An electron in a tetragonal nanocrystal with 26 facets

In nm, the crystal is cut out by x ≤ 3, z ≤ 4, x + y ≤ 5, x + z ≤ 6 and x + y + 2z ≤ 10, with their images under all sign changes and the exchange of x and y. Bound the lowest eigenvalue λ of the continuum −∇² with hard walls, and the confinement energy 38.1λ/m meV for an effective mass of m = 0.13 electron masses.

Bounds are rounded outwards (lower ones down, upper ones up). Gaps, percentages and energies in meV come from the printed bounds.

facet | copies | corners | area | distance from (0, 0, 0) | copies×area/distance
x = 3 | 4 | (3, −2, −5/2), (3, −1, −3), (3, 1, −3), (3, 2, −5/2), (3, 2, 5/2), (3, 1, 3), (3, −1, 3), (3, −2, 5/2) | 23 | 3 | 92/3
z = 4 | 2 | (0, −2, 4), (2, 0, 4), (0, 2, 4), (−2, 0, 4) | 8 | 4 | 4
x + y = 5 | 4 | (3, 2, −5/2), (2, 3, −5/2), (2, 3, 5/2), (3, 2, 5/2) | 5√2 | 5√2/2 | 8
x + z = 6 | 8 | (3, −1, 3), (3, 1, 3), (2, 0, 4) | √2 | 3√2 | 8/3
x + y + 2z = 10 | 8 | (2, 0, 4), (3, 1, 3), (3, 2, 5/2), (2, 3, 5/2), (1, 3, 3), (0, 2, 4) | 11√6/4 | 5√6/3 | 66/5

The volume is 92 + 64/3 + 100/3 + 16 + 220/3 = 236, and a ball of that volume has a lower level (Faber–Krahn), so λ ≥ 0.6715. A trial state that is constant on scaled copies of the surface gives λ ≤ π²Σ(area/distance)/(3×volume) ≈ π²×58.533/(3×236.00), at most 0.8160.

The section at height z or −z has the area S = 34 for 0 ≤ z ≤ 5/2, 4 + 32z − 8z² for 5/2 ≤ z ≤ 3 and 136 − 48z + 4z² for 3 ≤ z ≤ 4. By Faber–Krahn in the plane it costs at least V = (2.4048255…)²π/S, so the lowest level of −f″ + Vf is a lower bound. With each slab's least V, integrate −f″ + Vf = 0.693f downwards from f(4) = 0:

down to z | largest S | V ≥ | −f′/f
3.75 | 12.25 | 1.48 | 4.07
3.5 | 17.00 | 1.06 | 2.07
3.25 | 22.25 | 0.816 | 1.39
3 | 28.00 | 0.648 | 1.02
2.75 | 31.50 | 0.576 | 0.789
2.5 | 34.00 | 0.534 | 0.625
2.25 | 34.00 | 0.534 | 0.506
2 | 34.00 | 0.534 | 0.414
1.75 | 34.00 | 0.534 | 0.339
1.5 | 34.00 | 0.534 | 0.275
1.25 | 34.00 | 0.534 | 0.220
1 | 34.00 | 0.534 | 0.171
0.75 | 34.00 | 0.534 | 0.126
0.5 | 34.00 | 0.534 | 0.083
0.25 | 34.00 | 0.534 | 0.042
0 | 34.00 | 0.534 | 0.0025

With no node and f still growing at the middle, λ ≥ 0.693. Among states even under x → −x, y → −y and z → −z, Liu's Crouzeix–Raviart bound (10906 faces) puts the first two levels above 0.695 and 1.81. Given the second, Lehmann–Goerisch turns each Ritz upper bound into a lower one, here with polynomials on 88 tetrahedra:

degree | functions | lower | upper | gap/upper | time
2 | 120 | 0.726 | 0.738 | 1.6% | 20 ms
3 | 400 | 0.73096 | 0.73159 | 0.086% | 50 ms
4 | 944 | 0.73118 | 0.73134 | 0.022% | 0.1 s
6 | 3176 | 0.731248 | 0.731273 | 0.0034% | 0.8 s

With 0.731248 ≤ λ ≤ 0.731273, the energy is 214.311 to 214.320 meV, of which Faber–Krahn proves 92% and the slices 95%. The lowest level that is odd under x → −x lies in [1.59240, 1.59295], by the same method, so it is 252.37 to 252.55 meV higher. The lowest level that is odd under z → −z lies in [1.24873, 1.24919], by the same method, so it is 151.65 to 151.80 meV higher.